Weighted clusters for the spin-1/2 ring-exchange model on the kagome lattice with fully connected hexagons, J = (1, 1, 1), K = 0.3

Spins 1/2 sit on the infinite kagome lattice with fully connected hexagons. Its 2D cell has three sites (A1 to A3), and A2(0,−1) is A2 shifted by (0,−1) cells. Each cell's 15 bonds form three symmetry classes:
class 1, J₁ = 1: A1–A2, A1–A2(0,−1), A1–A3, A1–A3(1,−1), A2–A3, A2–A3(1,0) (making a connected net)
class 2, J₂ = 1: A1–A2(−1,0), A1–A2(1,−1), A1–A3(1,0), A1–A3(0,−1), A2–A3(0,1), A2–A3(1,−1) (second neighbours, making separate nets)
class 3, J₃ = 1: A1–A1(1,0), A2–A2(1,−1), A3–A3(0,1) (diameters of the hexagons, making chains)
H = Σ J Sᵢ·Sⱼ + K Σ R counts each bond once, with K = 0.3 and ħ = 1. Each cell has a term R on the rings A1–A2(0,−1)–A1(1,−1)–A2(1,−1), A1–A3–A1(0,1)–A3(1,0) and A2–A3(0,1)–A2(0,1)–A3(1,0). It is the cyclic permutation of the four spins plus its inverse. Bound the ground-state energy per site, e.

Bounds are rounded outwards (lower ones down, upper ones up). Unless stated otherwise, gaps and percentages come from the printed numbers.

Let c₁, c₂, c₃ be the means of ⟨S·S⟩ over each class and r that of ⟨R⟩ over the rings. Then e = 2c₁ + 2c₂ + c₃ + 0.3 r. One bond has S·S = −3/4, 1/4 at total spin 0, 1, with levels −0.75, 0.25. R lies between −2 and 2. Term by term, e ≥ −5 × 0.75 − 0.6 = −4.3500.

Any state bounds e from above. These repeat a unit along the given cell vectors, perhaps with commuting or disjoint gates on top, so that interval arithmetic can evaluate them on the infinite lattice.
optimized unit | repeated by | e ≤
nine unentangled spins | (1,1) (1,−2) | −0.325 + 10⁻⁶
one 15-site cluster | (2,−3) (1,1) | −0.5660
one 15-site cluster joined by three 4-site and one 3-site gate | (2,−3) (1,1) | −0.5807

For Anderson's cluster bound, spread one cell's total couplings, 6 for c₁, 6 for c₂, 3 for c₃ and 0.9 for r, over the matching terms in a cluster, to make an operator W. Averaged over its symmetry copies, ⟨W⟩ = 3e in the ground state, so e ≥ λ/3 for its lowest eigenvalue λ. The weights can be tuned, and other terms added with weights that cancel over equivalent places, since neither changes that average. These are five of 38 clusters tried with tuned weights, each the best trade-off of bound and simplicity in its size range, except IV, picked as a weaker contrast:
I, a 5-site simplex with three of its 22 neighbours: A1, A3, A1(−1,0), A2(−1,0), A3(0,−1), A2(0,−1), A3(−1,0), A1(−1,1)
II, a 5-site simplex with five of its 22 neighbours: A1, A3, A1(−1,0), A2(−1,0), A3(0,−1), A2(0,−1), A3(−1,0), A1(−1,1), A2, A2(−1,−1)
III, a tetrahedron with nine of its 19 neighbours: A1, A3, A1(−1,0), A2(−1,0), A1(−1,1), A2, A3(−1,0), A2(−1,1), A3(−1,1), A1(0,1), A1(−2,1), A3(0,1), A2(−2,1)
IV, A1 with eight of its ten neighbours and four further sites: A1, A2, A3, A2(0,−1), A3(1,−1), A2(−1,0), A3(1,0), A3(0,−1), A2(1,−1), A1(0,1), A1(0,−1), A1(1,−1), A1(−1,1)
V, a tetrahedron with nine of its 19 neighbours and one further site: A1, A3, A1(−1,0), A2(−1,0), A1(−1,1), A2(0,−1), A3(0,−1), A1(0,−1), A2, A3(−1,0), A2(−1,−1), A3(1,−1), A3(0,1), A2(−2,1)

The table has certified lower bounds on e, with the number of free weights in brackets. The gap is from a row's best bound to the best trial state's energy, relative to 0.6557, that state's depth below the infinite-temperature energy 0.075.
cluster | sites | bonds by class | equal weights | tuned weights | added pair terms | added four-site terms | gap | seconds
I | 8 | 10+7+3 | −1.4277 | −1.1625 (9) | −1.1529 (11) | −1.0944 (61) | 78% | 0.5
II | 10 | 14+9+3 | −1.3268 | −1.0324 (13) | −1.0299 (19) | not run | 69% | 0.4
III | 13 | 18+14+7 | −1.1600 | −0.9168 (19) | −0.9133 (34) | not run | 51% | 3
IV | 13 | 18+12+6 | −1.1415 | −0.9883 (9) | −0.9865 (15) | not run | 62% | 1
V | 14 | 18+16+5 | −1.1500 | −0.9441 (20) | −0.9376 (40) | not run | 54% | 9
On III, tuned weights close 42% of the gap from −1.1600 and added pair terms 0.60%. The 13 sites of III beat the 14 of V by 0.0243.

Number the sites of IV from 1 to 13. Each row's terms share its weight evenly.
for | terms | equal weight | mean in a ground state of that W | tuned weight
c₁ | 1–2, 1–3, 1–4, 1–5 | 4/3 | −0.081 | 3.04
c₁ | 2–3, 4–5 | 2/3 | 0.084 | 0.06
c₁ | 2–7, 3–6, 4–8, 5–9 | 4/3 | 0.121 | 2.59
c₁ | 2–10, 3–13, 4–11, 5–12 | 4/3 | −0.102 | 0.54
c₁ | 6–13, 7–10, 8–11, 9–12 | 4/3 | −0.361 | −0.23
c₂ | 1–6, 1–7, 1–8, 1–9 | 2 | −0.133 | 3.2
c₂ | 2–5, 3–4 | 1 | −0.190 | 1.01
c₂ | 2–13, 3–10, 4–12, 5–11 | 2 | −0.442 | 0.41
c₂ | 6–8, 7–9 | 1 | −0.270 | 1.38
c₃ | 2–9, 3–8, 4–6, 5–7 | 2 | −0.301 | 2.88
c₃ | 10–13, 11–12 | 1 | 0.050 | 0.12
r | 1–3–10–7, 1–4–12–9, 11–8–1–5, 13–6–1–2 | 0.72 | −0.922 | 0.69
r | 4–3–2–5 | 0.18 | −0.503 | 0.21
Equal weights let c₁ be −0.361 on 6–13 but 0.121 on the equivalent 2–7. Tuning gives these two terms the weights −0.058 and 0.65, and both means become −0.095 in a mixture of the tuned W's lowest states. For total Sᶻ = 1/2, 3/2, 5/2, 7/2, 9/2, W's lowest levels are −2.9657, −2.9083, −2.7232, −2.3074, −1.3623, and no other sector goes below the least of them. With these rounded weights, interval Cholesky factorization proves W ≥ −2.9657, so e ≥ −0.9886. The table's −0.9883 comes from a separate certificate, with the weights tuned to seven decimals.

That optimum still tells apart operators that the lattice makes equivalent. Added terms equalize the sets (a) and (b) in turn, each the best of up to four tried, using five of the six further free weights.
set | added terms | mean just before its turn | weight
(a) | S·S on 1–10, 1–11, 1–12, 1–13 | 0.047 | 0.483
(a) | S·S on 2–4, 3–5 | 0.040 | −0.167
(a) | S·S on 2–6, 3–7, 4–9, 5–8 | 0.022 | −0.316
(b) | S·S on 2–8, 3–9, 4–7, 5–6 | 0.006 | −0.161
(b) | S·S on 2–12, 3–11, 4–13, 5–10 | 0.026 | 0.085
(b) | S·S on 6–10, 7–13, 8–12, 9–11 | 0.017 | 0.016
(b) | S·S on 6–11, 7–12, 8–13, 9–10 | 0.022 | 0.06
The 13 earlier weights are now 3.128, −0.083, 2.649, 0.56, −0.254, 3.306, 0.959, 0.307, 1.428, 2.901, 0.099, 0.68, 0.22. With this rounding, W ≥ −2.9596, so e ≥ −0.9866, a gain of 0.002. With unrounded weights, the two steps bring 72% and 28% of the gain. The table's −0.9865 comes from a separate certificate, with all 15 free weights tuned to seven decimals.

The best lower bound is the table's entry for III with added pair terms, whose certificate isn't printed. So −0.9133 ≤ e ≤ −0.5807, which is 0.2557 to 0.5883 below the unentangled state's −0.325.
uncertified mean | optimum of cluster III | best trial state | difference × coefficient in e
c₁ | −0.1036 | −0.1201 | −0.0330
c₂ | −0.1610 | −0.1037 | 0.1146
c₃ | −0.0443 | −0.0105 | 0.0338
r | −1.1323 | −0.4084 | 0.2172
The last column adds up to 0.3326, which is cluster III's gap.

Retuning cluster III, without added terms, at other values of K gives these bounds, beside its uncertified means:
K | e ≥ | c₁ | c₂ | c₃ | r
−0.3 | −0.9522 | −0.08 | −0.12 | −0.17 | 1.24
−0.1 | −0.7099 | −0.08 | −0.13 | −0.16 | 1.17
0.1 | −0.6973 | −0.10 | −0.16 | −0.07 | −1.03
0.5 | −1.1510 | −0.09 | −0.16 | −0.04 | −1.19
0.7 | −1.3925 | −0.09 | −0.16 | −0.03 | −1.22
1.1 | −1.8873 | −0.09 | −0.16 | −0.02 | −1.25
Used as a trial state at another K, the original ground state has energy e + (r)(K − 0.3), which can't be below that row's bound. Since e ≤ −0.5807, K = 1.1 gives r ≥ (−1.8873 + 0.5807)/0.8 ≥ −1.634 and K = −0.1 gives r ≤ (−0.7099 + 0.5807)/(−0.4) ≤ 0.323.